A dilute three-dimensional Bose gas with one repulsive step

Spinless bosons fill space, with ħ = mass = 1 and a pair potential v(r) that is 100 up to r = 1 and 0 beyond. We bound the ground-state energy per particle, e, in the thermodynamic limit, at the densities n = 0.00005, n = 5×10⁻⁷, n = 10⁻¹¹ and n = 10⁻¹⁹.

Bounds on e are rounded outwards (lower ones down, upper ones up), and the gaps between them come from the printed numbers. Each k² is rounded down.

Solve ∇²f = vf outwards, with sinh(κr)/r and cosh(κr)/r, κ = √v: κ = 10 gives f′/f = 9.000 at r = 1. Matching 1 − a/r gives the scattering length a = 9.000/10 = 0.9000. Energies marked * are in units of the dilute limit, 2πna. The mean field would give e* ≤ 37.038.

Dyson's lemma. If −∇²f + vf = k²f has f > 0 and f′ ≥ 0 up to R, then integrating along rays in the other particles' Voronoi cells gives H ≥ k²X/2, where X counts the particles with a neighbour within R. The others form a packing, so their share is at most √2/(nR³) (Hales), and e ≥ k²(1 − share)/2.

From above, take such an f with f′(b) just above 0, scaled to 1 from b on. Its product over pairs has e = (n/2)∫g(v − ½∇²ln f) (Jackson–Feenberg). The bracket is nonnegative, and as f ≤ 1 the pair distribution obeys g ≤ f²/(1 − h)², with h = n∫(1 − f²). So e ≤ e₂/(1 − h)², where e₂ = (n/2)∫(f′² + vf²).

Quantity | n = 0.00005 | n = 5×10⁻⁷ | n = 10⁻¹¹ | n = 10⁻¹⁹
na³ | 0.0000365 | 3.65×10⁻⁷ | 7.29×10⁻¹² | 7.29×10⁻²⁰
R | 38 | 180 | 7000 | 3.2×10⁶
k² | 0.0000513 | 4.67×10⁻⁷ | 7.87×10⁻¹² | 8.23×10⁻²⁰
packed share | 0.515 | 0.485 | 0.4123 | 0.432
e* ≥ | 0.0439 | 0.0425 | 0.0408 | 0.0413
b | 15 | 60 | 2000 | 10⁶
h | 0.02626 | 0.00411 | 0.0000906 | 2.26×10⁻⁷
e₂* | 1.07671 | 1.01826 | 1.00054 | 1.0000
e* ≤ | 1.1356 | 1.0267 | 1.0008 | 1.0001

Cells (Lieb–Yngvason). In Neumann cells of side ℓ, keep a share η of the kinetic energy, with gap Δ = ηπ²/(2ℓ²), and turn the rest into UX, with U = (1 − η)k²/2. In the constant state |0⟩ of p particles, let q be the chance that a pair is within R, and q₀ ≤ 1 its value without walls. Then ⟨X⟩ ≥ x = p(q/q₀)(1 − (1 − q₀)^(p−1)), and counting pairs gives ⟨X²⟩/⟨X⟩ ≤ w = min(p, p(p − 1)q[2 + (p − 2)(4q₀ + (p − 3)q)]/x). Since X ≥ X|0⟩⟨0|X/⟨X⟩, the cell's energy Eₚ is at least the smaller root of E² − (Δ + Uw)E + ΔUx, and E₁ = 0. If Eₚ ≥ μp − c up to a p at which Eₚ ≥ μp, superadditivity extends that to all p, and e ≥ μ − c/(nℓ³). The tables show a few p, and their x, w and Eₚ* use unrounded inputs.

n = 0.00005: ℓ = 35, R = 14, k² = 0.0011 and η = 0.38 give Δ* = 5.41, U* = 1.21 and q = 0.1631. Take μ* = 0.28719.
p | 2 | 4 | 6
x | 0.3263 | 1.480 | 2.884
w | 2.000 | 4.000 | 6.000
Eₚ* | 0.28243 | 1.0518 | 1.7237
Eₚ* − μ*p | −0.29195 | −0.09696 | 0.00056
The worst of all p ≤ 6 is p = 2, so e* ≥ 0.28719 − 0.29195/2.14375, which certifies 0.151.

n = 5×10⁻⁷: ℓ = 180, R = 57, k² = 0.000015 and η = 0.26 give Δ* = 14.0, U* = 1.96 and q = 0.09055. Take μ* = 0.4669.
p | 2 | 6 | 10
x | 0.1811 | 2.084 | 4.924
w | 2.000 | 6.000 | 10.00
Eₚ* | 0.2821 | 2.456 | 4.674
Eₚ* − μ*p | −0.6517 | −0.3454 | 0.005
The worst of all p ≤ 10 is p = 2, so e* ≥ 0.4669 − 0.6517/2.916, which certifies 0.243.

n = 10⁻¹¹: ℓ = 11000, R = 1400, k² = 9.85×10⁻¹⁰ and η = 0.15 give Δ* = 108, U* = 7.40 and q = 0.007452. Take μ* = 1.077.
p | 2 | 6 | 13 | 25 | 37
x | 0.01490 | 0.2197 | 1.109 | 4.054 | 8.563
w | 2.000 | 2.266 | 3.355 | 7.241 | 14.00
Eₚ* | 0.09713 | 1.424 | 7.050 | 23.47 | 39.89
Eₚ* − μ*p | −2.05687 | −5.038 | −6.951 | −3.455 | 0.041
The worst of all p ≤ 37 is p = 13, so e* ≥ 1.077 − 6.951/13.31, which certifies 0.554.

n = 10⁻¹⁹: ℓ = 10⁷, R = 400000, k² = 4.21×10⁻¹⁷ and η = 0.031 give Δ* = 2710, U* = 36.1 and q = 0.0002562. Take μ* = 1.744.
p | 2 | 50 | 100 | 256 | 411
x | 0.0005124 | 0.6236 | 2.503 | 16.17 | 40.89
w | 2.000 | 2.646 | 4.600 | 19.38 | 47.71
Eₚ* | 0.01800 | 21.90 | 87.75 | 553.3 | 1260
Eₚ* − μ*p | −3.47 | −65.3 | −86.65 | 106.836 | 543.216
The worst of all p ≤ 411 is p = 100, so e* ≥ 1.744 − 86.65/100, which certifies 0.877.

Result | n = 0.00005 | n = 5×10⁻⁷ | n = 10⁻¹¹ | n = 10⁻¹⁹
e* ≥, cells reoptimized for Temple's Ux(Δ − Uw)/(Δ − Ux) | 0.122 | 0.213 | 0.534 | 0.876
best gap/upper bound | 87% | 76% | 45% | 12%